Ground-state bootstrap of a Kerr oscillator with one-photon driving

A bosonic mode a has, with no cut-off on the number of quanta,
  H = a†²a² − 2a†a − 2(a† + a) + 0.5(a†²a + a†a²).
Bound its lowest eigenvalue E₀ on both sides.

Bounds, including derived ones, are rounded outwards (lower ones down, upper ones up). Widths and growth factors come from the printed numbers, and keep two significant digits.

Means are taken in a ground state, averaged over complex conjugation, so they are real. The equation of motion is
  [a, H] = 2a†a² + a†a + 0.5a² − 2a − 2
For y(m, n) = ⟨a†ᵐaⁿ⟩, stationarity is the recursion
  2(m − n) y(m + 1, n + 1) + 0.5(m − 2n) y(m + 1, n) + 0.5(2m − n) y(m, n + 1) + (m − n)(m + n − 3) y(m, n) − 0.5n(n − 5) y(m, n − 1) + 0.5m(m − 5) y(m − 1, n) = 0
Some of its first cases, as ⟨[O, H]⟩ = 0, are
  O = a: 2⟨a†a²⟩ + 0.5⟨a²⟩ + ⟨a†a⟩ − 2⟨a⟩ − 2 = 0
  O = a²: 4⟨a†a³⟩ + ⟨a³⟩ + 2⟨a†a²⟩ − 2⟨a²⟩ − 3⟨a⟩ = 0
  O = a†a²: 2⟨a†²a³⟩ + 1.5⟨a†²a²⟩ + 2⟨a²⟩ − 3⟨a†a⟩ = 0
  O = a³: 6⟨a†a⁴⟩ + 1.5⟨a⁴⟩ + 3⟨a†a³⟩ − 3⟨a²⟩ = 0
No operator lowers the ground energy, so ⟨O†[H, O]⟩ ≥ 0:
  O = a: −2⟨a†²a²⟩ − 1.5⟨a†a²⟩ + 2⟨a†a⟩ + 2⟨a⟩ ≥ 0
  O = a†: 2⟨a†²a²⟩ + 1.5⟨a†a²⟩ + 2⟨a†a⟩ − 2 ≥ 0
  O = a†a: −0.5⟨a†a²⟩ + 2⟨a⟩ ≥ 0
  O = a²: −4⟨a†³a³⟩ − 3⟨a†²a³⟩ + 2⟨a†²a²⟩ + 3⟨a†a²⟩ ≥ 0
  O = a†²: 4⟨a†³a³⟩ + 3⟨a†²a³⟩ + 22⟨a†²a²⟩ + 11⟨a†a²⟩ + 16⟨a†a⟩ + 4⟨a⟩ − 4 ≥ 0

For a short certificate, H equals −4.89 + v†Gv, where the positive pivots of G's Gaussian elimination show that it is a sum of squares:
  v = (a², a†a, a, a†, 1), G = [0.1363, 0, −0.2052, 0, 0.13; 0, 0.8637, 0.8424, −0.1372, −2.015; −0.2052, 0.8424, 1.14192, −0.13, −2.176; 0, −0.1372, −0.13, 0.02438, 0.3132; 0.13, −2.015, −2.176, 0.3132, 4.86562], pivots ≈ 0.14, 0.86, 0.011, 0.0013, 0.018
So E₀ ≥ −4.89.

By themselves, squares O†O with O above degree 2 add nothing, since their leading terms can't cancel. They count in the rows that impose both ⟨O†O⟩ ≥ 0 and ⟨O†[H, O]⟩ ≥ 0. The table has the least and greatest ⟨H⟩ that the constraints allow, for all O up to a degree, from exactly checked semidefinite duals. The width between them is relative to 0.818, the best upper bound's gain over the best coherent state, whose energy is about −4.034.

constraints | free moments | lower | upper | width | seconds
squares only | 8 | −4.8571 | none | — | 0.01
both, degree 2 | 7 | −4.8570 | −3.707 | 1.4 | 0.03
both, degree 3 | 10 | −4.852172251 | −4.8511 | 0.0013 | 0.05
both, degree 4 | 13 | −4.852172192 | −4.852172191 | 1.2×10⁻⁹ | 0.08

A trial state with 70 oscillator states gives E₀ ≤ −4.852172191. With constraints left out at degree 3, each bound's distance from the opposite end of the best interval, [−4.852172192, −4.852172191], grows by the factor in brackets:

restriction | lower | upper
O above degree 2 only annihilates | −4.8546 (×40000) | −4.722 (×120)
O above degree 2 has at most one creation operator | −4.8541 (×32000) | −4.756 (×90)
⟨O†[H, O]⟩ ≥ 0 only to degree 2, stationarity kept | −4.85303 (×14000) | −4.805 (×44)
⟨O†O⟩ only to degree 2 | −4.8544 (×37000) | −4.8457 (×6.0)

With ⟨H⟩ at most the trial state's energy, the constraints bound other means, beside uncertified values.

mean of | certified at degree 3 | an optimum with squares only
a†a | [1.44971, 1.44972] | 1.45
a†²a² | [1.16820, 1.16821] | 1.16
a† + a | [2.14749, 2.14751] | 2.14
a†² + a² | [1.39870, 1.39871] | 1.38

The best coherent state, rounded to a = 1.1, gives E₀ ≤ −4.024. On the Fock states |0⟩, |1⟩, |2⟩, |3⟩, |4⟩,
  H = [0, −2, 0, 0, 0; −2, −2, −1.5√2, 0, 0; 0, −1.5√2, −2, −√3, 0; 0, 0, −√3, 0, −1; 0, 0, 0, −1, 4],
and the vector (0.41, 1, 0.96, 0.35, 0.04) gives E₀ ≤ −4.85214. The ratio ⟨a†²a²⟩/⟨a†a⟩² is in [0.5558, 0.5559], so the number distribution is narrower than Poisson's. The variance of a + a† is in [0.6863, 0.6865], below the vacuum's 1.